Magnetization steps of spins 1/2 and 3/2 on a strip of 7 edge-sharing triangles

Sites 1, 2, 3, 7, 8, 9 have spin s = 3/2; sites 4, 5, 6 have spin s = 1/2. H = Σ J Sᵢ·Sⱼ over 15 bonds:
J = 2 on 1–2, 1–3, 2–3, 2–4, 3–5, 4–6, 5–7, 6–8, 7–8, 7–9, 8–9
J = 1 on 3–4, 4–5, 5–6, 6–7
Bound the lowest energy E(S) of each total spin. With M the total Sᶻ, which M are provably the ground state's in H − hM?

Bounds on E(S) are rounded outwards (lower ones down, upper ones up), and the largest ε is rounded up. Gaps, steps and percentages come from the printed numbers.

The polarized state has E(21/2) = 6×4.5 + 4×1.5 + 2×0.75 + 2×0.25 + 0.5 = 35.5. A magnon Σ uᵢS⁻ᵢ lowers this by ε if εuᵢ = Σⱼ J sⱼ(uᵢ − uⱼ). Here Σⱼ J sⱼ is 6 on {1,4,6,9}, 7 on {2,5,8} and 7.5 on {3,7}, which leads to ε(ε⁴ − (55/2)ε³ + (1009/4)ε² − (3219/4)ε + 1287/4)(ε⁴ − (65/2)ε³ + (1533/4)ε² − (7749/4)ε + 14175/4) = 0. The largest ε is the top root of ε⁴ − (65/2)ε³ + (1533/4)ε² − (7749/4)ε + 14175/4, just under 11.2868. With each spin split into 2s spins 1/2, magnons are bosons whose hard cores and SᶻSᶻ repulsion (J > 0) only raise the energy, so E(21/2 − k) ≥ 35.5 − 11.2868k, and ε is the saturation field.

For S = 17/2, split H − 12M into solvable pieces, whose minima add up to a lower bound. S(A) sums the spins on the sites A, and a ⊗ b → c gives the sizes of two spins and of their sum. M′ is a piece's own M:
  0.7 S₂·S₄ − 1.4M′ is least at 3/2 ⊗ 1/2 → 1: 0.7×(−1.25) − 1.4×1 = −2.275; likewise S₆·S₈
  0.1 S₄·S₅ − 0.1M′ is least at 1/2 ⊗ 1/2 → 0: 0.1×(−0.75) − 0.1×0 = −0.075; likewise S₅·S₆
  2 S₄·S₆ − 4M′ is least at 1/2 ⊗ 1/2 → 1: 2×0.25 − 4×1 = −3.5
  0.8 S₂·S(1,4) − 2.8M′ is least at 3/2 ⊗ 2 → 5/2: 0.8×(−0.5) − 2.8×(5/2) = −7.4; likewise S₈·S(6,9)
  0.6 S₃·S(1,5) − 2.1M′ is least at 3/2 ⊗ 2 → 5/2: 0.6×(−0.5) − 2.1×(5/2) = −5.55; likewise S₇·S(5,9)
  0.3 S₃·S(2,5) − 0.8M′ is least at 3/2 ⊗ 2 → 5/2: 0.3×(−0.5) − 0.8×(5/2) = −2.15; likewise S₇·S(5,8)
  0.2 S₃·S(1,4,5) − 0.8M′ is least at 3/2 ⊗ 5/2 → 3: 0.2×(−0.25) − 0.8×3 = −2.45; likewise S₇·S(5,6,9)
  0.6 S(1,2,3)² − 5.4M′ is least at spin 7/2: 0.6×15.75 − 5.4×(7/2) = −9.45; likewise S(7,8,9)²
  0.1 S(2,3,4)² − 0.7M′ is least at spin 5/2: 0.1×8.75 − 0.7×(5/2) = −0.875; likewise S(6,7,8)²
  0.3 S(3,4,5)² − 1.3M′ is least at spin 3/2: 0.3×3.75 − 1.3×(3/2) = −0.825; likewise S(5,6,7)²
  0.3 S(2,5)·S(3,4) − 0.9M′ is least at 2 ⊗ 2 → 2: 0.3×(−3) − 0.9×2 = −2.7; likewise S(5,8)·S(6,7)
Bonds in several pieces get their full J: 1.2 + 0.8 = 2 on 1–2; 1.2 + 0.6 + 0.2 = 2 on 1–3; 1.2 + 2×0.3 + 0.2 = 2 on 2–3; 0.8 + 0.7 + 0.3 + 0.2 = 2 on 2–4; 0.6 + 2×0.2 = 1 on 3–4; 2×0.6 + 2×0.3 + 0.2 = 2 on 3–5; 0.6 + 0.3 + 0.1 = 1 on 4–5 (and bonds equivalent by symmetry). The pieces' fields total 5.4 + 2.8 + 2.1 + 0.8 = 11.1 on 1, 9; 5.4 + 2.8 + 1.4 + 0.9 + 0.8 + 0.7 = 12 on 2, 8; 5.4 + 2.1 + 1.3 + 0.9 + 2×0.8 + 0.7 = 12 on 3, 7; 4 + 2.8 + 1.4 + 1.3 + 0.9 + 0.8 + 0.7 + 0.1 = 12 on 4, 6; 2×2.1 + 2×1.3 + 2×0.9 + 4×0.8 + 2×0.1 = 12 on 5. The field missing on single spins costs at most 2×0.9×(3/2) = 2.7. Subtract the squares' s(s+1) terms, 18.3. The sum is −2×2.275 − 2×0.075 − 3.5 − 2×7.4 − 2×5.55 − 2×2.15 − 2×2.45 − 2×9.45 − 2×0.875 − 2×0.825 − 2×2.7 − 2.7 − 18.3 = −92, so at M = S, E(S) ≥ −92 + 12S.

A moment bound minimizes ⟨H⟩ requiring only ⟨O†O⟩ ≥ 0 for spin polynomials O of a given degree (at degree 3, scalars and vectors on connected sites), and that S² acts as S(S+1) in the moments used. From degree 2 it also uses two facts about a sector's lowest state: ⟨[H, Sᵢ·Sⱼ×Sₖ]⟩ = 0, and ⟨[O, [H, O]]⟩ ≥ 0 for O = Σ c Sᵢ·Sⱼ. At S = 17/2 the sizes are 20 (<0.1 s), 311 (0.3 s) and 1234 (2 s) moments. Certified bounds on E(S), with the pieces retuned for each S:
S | multiplets | magnons ≥ | pieces ≥ | degree 1 ≥ | degree 2 ≥ | degree 3 ≥ | trial ≤
19/2 | 8 | 24.213 | 22.722 | 11.346 | 23.904 | 24.213 | 24.214
17/2 | 33 | 12.926 | 10.088 | 1.824 | 13.599 | 13.921 | 13.937
15/2 | 96 | 1.639 | −0.291 | −6.631 | 4.450 | 4.800 | 4.938
13/2 | 219 | −9.648 | −9.800 | −14.032 | −3.609 | −3.231 | −3.151
11/2 | 408 | −20.934 | −17.500 | −20.390 | −10.596 | −10.208 | −10.028
9/2 | 635 | −32.221 | −23.938 | −25.721 | −16.514 | −16.144 | −15.984
7/2 | 832 | −43.508 | −27.500 | −30.046 | −21.349 | −21.022 | −20.846
5/2 | 906 | −54.795 | −30.500 | −33.387 | −25.067 | −24.765 | −24.600
3/2 | 784 | −66.082 | −32.500 | −35.673 | −27.649 | −27.377 | −27.119
1/2 | 458 | −77.368 | −32.500 | −36.834 | −29.067 | −28.811 | −28.705

Relative to the spectrum's width, about 35.5 + 28.705 = 64.205, the worst gaps to the trial energies are 76% for magnons (at S = 1/2), 12% for pieces (at S = 9/2), 20% for degree 1 (at S = 19/2), 0.88% for degree 2 (at S = 11/2) and 0.40% for degree 3 (at S = 3/2).

M = S is lowest wherever its trial energy − hS is below the lower bound − hS′ of every other spin S′. That proves these steps below saturation:
  M = 1/2 between h = 0 and −27.377 + 28.705 = 1.328
  M = 3/2 between h = −27.119 + 28.811 = 1.692 and −24.765 + 27.119 = 2.354
  M = 5/2 between h = −24.6 + 27.377 = 2.777 and −21.022 + 24.6 = 3.578
  M = 7/2 between h = −20.846 + 24.765 = 3.919 and −16.144 + 20.846 = 4.702
  M = 9/2 between h = −15.984 + 21.022 = 5.038 and −10.208 + 15.984 = 5.776
  M = 11/2 between h = −10.028 + 16.144 = 6.116 and −3.231 + 10.028 = 6.797
  M = 13/2 between h = −3.151 + 10.208 = 7.057 and 4.8 + 3.151 = 7.951
  M = 15/2 between h = 4.938 + 3.231 = 8.169 and 13.921 − 4.938 = 8.983
  M = 17/2 between h = 13.937 − 4.8 = 9.137 and 24.213 − 13.937 = 10.276
  M = 19/2 between h = 24.214 − 13.921 = 10.293 and 35.5 − 24.214 = 11.286
The widest of these, at 1/21 of the full M, spans 12% of the saturation field.